3-state Potts model on the stacked triangular lattice, with J₁, J₂ and J₃′

The infinite stacked triangular lattice consists of the integer points (x, y, z), with metric R² = x² + xy + y² + 2z². Each site has one of 3 colours s, and H = Σ J δ(sᵢ, sⱼ), counting each pair once, with couplings labelled by symmetry class.

class | R² | example | pairs per site
1 | 1 | (0,0,0) to (1,0,0) | 3
2 | 2 | (0,0,0) to (0,0,1) | 1
3′ | 3 | (0,0,0) to (1,1,0), Δz = 0 | 3

Bound the ground-state energy per site, E₀, for (J₁, J₂, J₃′) = (3, 1, 1), (−5, 2, 3), (3, −2, 1) and (−8, 2, 9).

With spatial averages P = ⟨δ(sᵢ, sⱼ)⟩, the energy per site is E = 3J₁P₁ + J₂P₂ + 3J₃′P₃′. An inequality that holds in every state of a small cluster can be averaged over all the cluster's symmetry images. That makes it a linear constraint on these moments in any configuration, periodic or not. Below, a, b, c, … are the values on a cluster's sites, in order, and brackets give the classes of their pairs. Each step adds a constraint that the last optimum violates, and minimizes E again. The steps were picked from a wider search, with the final certificate known.

For (3, 1, 1), E = 9P₁ + P₂ + 3P₃′. Term by term, E ≥ 0 at the moments (P₁, P₂, P₃′) = (0, 0, 0).
On the rhombus a (0,0,0), b (1,0,0), c (0,1,0), d (1,1,0) [ab, ac, bc, bd, cd in class 1; ad in 3′], unit weights give ⟨Σ N²⟩ = 4 + 10P₁ + 2P₃′ ≥ 4+1+1, or L₁ = −1 + 5P₁ + P₃′ ≥ 0. Here N is the total weight of the sites of one colour, and 3 integers with a given sum have the least Σ N² when as equal as possible. It was −1 at the last optimum; now linear programming gives E ≥ 9/5 at (1/5, 0, 0).
On the centred triangle a (1,−1,0), b (−1,0,0), c (0,0,0), d (0,1,0) [ac, bc, cd in 1; ab, ad, bd in 3′], unit weights give ⟨Σ N²⟩ = 4 + 6P₁ + 6P₃′ ≥ 4+1+1, or L₂ = −1 + 3P₁ + 3P₃′ ≥ 0. It was −2/5; now E ≥ 2 at (1/6, 0, 1/6).
The certificate is E − 2 = (3/2)L₁ + (1/2)L₂ + P₂, in which no term is negative. From above, a search of periodic cells suggests colour 1 at (0,0,0); colour 2 at (0,1,0); otherwise colour 3, with periods (1,0,1), (1,0,−1), (0,2,0) (4-site cell). Per cell 2 of 12, 0 of 4 and 2 of 12 pairs are alike, which matches the optimum, so E₀ = 2.
Relative to the ordering energy (a uniformly random configuration’s energy minus this one’s), 13/3 − 2 = 7/3, the gap went 86%, 8.6%, 0, and dropping one constraint reopens it to 43% (L₁) or 8.6% (L₂). In this structure (0,0,1) and its periodic copies can each change at no cost, and no two share a term, so the residual entropy is at least (1/4) ln 2 per site.

For (−5, 2, 3), E = −15P₁ + 2P₂ + 9P₃′. With L₁ and L₂, E ≥ −15 at (1, 0, 0).
On (0,0,0), (1,0,0), (1,1,0) [ab, bc in 1; ac in 3′], weights 1, −1, 1 give ⟨Σ N²⟩ = 3 − 4P₁ + 2P₃′ ≥ 1, or L₃ = 1 − 2P₁ + P₃′ ≥ 0. It was −1; now E ≥ −15/2 at (1/2, 0, 0).
On the sites of L₂, weights 1, 1, −1, 1 give ⟨Σ N²⟩ = 4 − 6P₁ + 6P₃′ ≥ 1+1, or L₄ = 1 − 3P₁ + 3P₃′ ≥ 0. It was −1/2; now E ≥ −7 at (2/3, 0, 1/3).
The certificate is E + 7 = 6L₃ + L₄ + 2P₂. Take colour 1 where y + 2z ≡ 0, 1 mod 4; otherwise colour 2 (4-site cell). Per cell 8 of 12, 0 of 4 and 4 of 12 pairs are alike, which matches the optimum, so E₀ = −7.
Relative to the ordering energy, −4/3 + 7 = 17/3, the gap went 141%, 8.8%, 0, and dropping one constraint reopens it to 35% (L₃) or 8.8% (L₄). For general couplings the multipliers are −3J₁ − 3J₃′ on L₃, J₁ + 2J₃′ on L₄ and J₂ on P₂. Varying J₂ alone, the proof holds for J₂ ≥ 0.

For (3, −2, 1), E = 9P₁ − 2P₂ + 3P₃′. With L₁ to L₄, E ≥ 0 at (1/6, 1, 1/6).
The certificate is E = (3/2)L₁ + (1/2)L₂ + 2(1 − P₂). Take colour 1 at (0,0,0); colour 2 at (0,1,0); otherwise colour 3, with periods (0,0,1), (2,0,0), (0,2,0) (4-site cell). Per cell 2 of 12, 4 of 4 and 2 of 12 pairs are alike, which matches the optimum, so E₀ = 0.
Relative to the ordering energy, 10/3, dropping one constraint reopens the gap to 30% (L₁) or 6.0% (L₂). As P₃′ = 1/6 − (1/4)L₁ + (5/12)L₂, any configuration within ε of E₀ has 1/6 − (1/6)ε ≤ P₃′ ≤ 1/6 + (5/6)ε.

For (−8, 2, 9), E = −24P₁ + 2P₂ + 27P₃′. With L₁ to L₄, E ≥ −8 at (1/3, 0, 0).
The certificate is E + 8 = 8L₄ + 2P₂ + 3P₃′. Take colour 1 where y − z ≡ 0 mod 3; colour 2 for 1; otherwise colour 3 (3-site cell). Per cell 3 of 9, 0 of 3 and 0 of 9 pairs are alike, which matches the optimum, so E₀ = −8.
Relative to the ordering energy, 5/3 + 8 = 29/3, dropping one constraint reopens the gap to 41% (L₄). The simpler choice of colour 1 where z ≡ 0 mod 2; otherwise colour 2 (2-site cell) has moments (1, 0, 1), so the certificate's nonzero terms are L₄ = 1 and P₃′ = 1, and it lies 8·1 + 3·1 = 11 above the lower bound.

The searches whose results were kept took 0.2 s.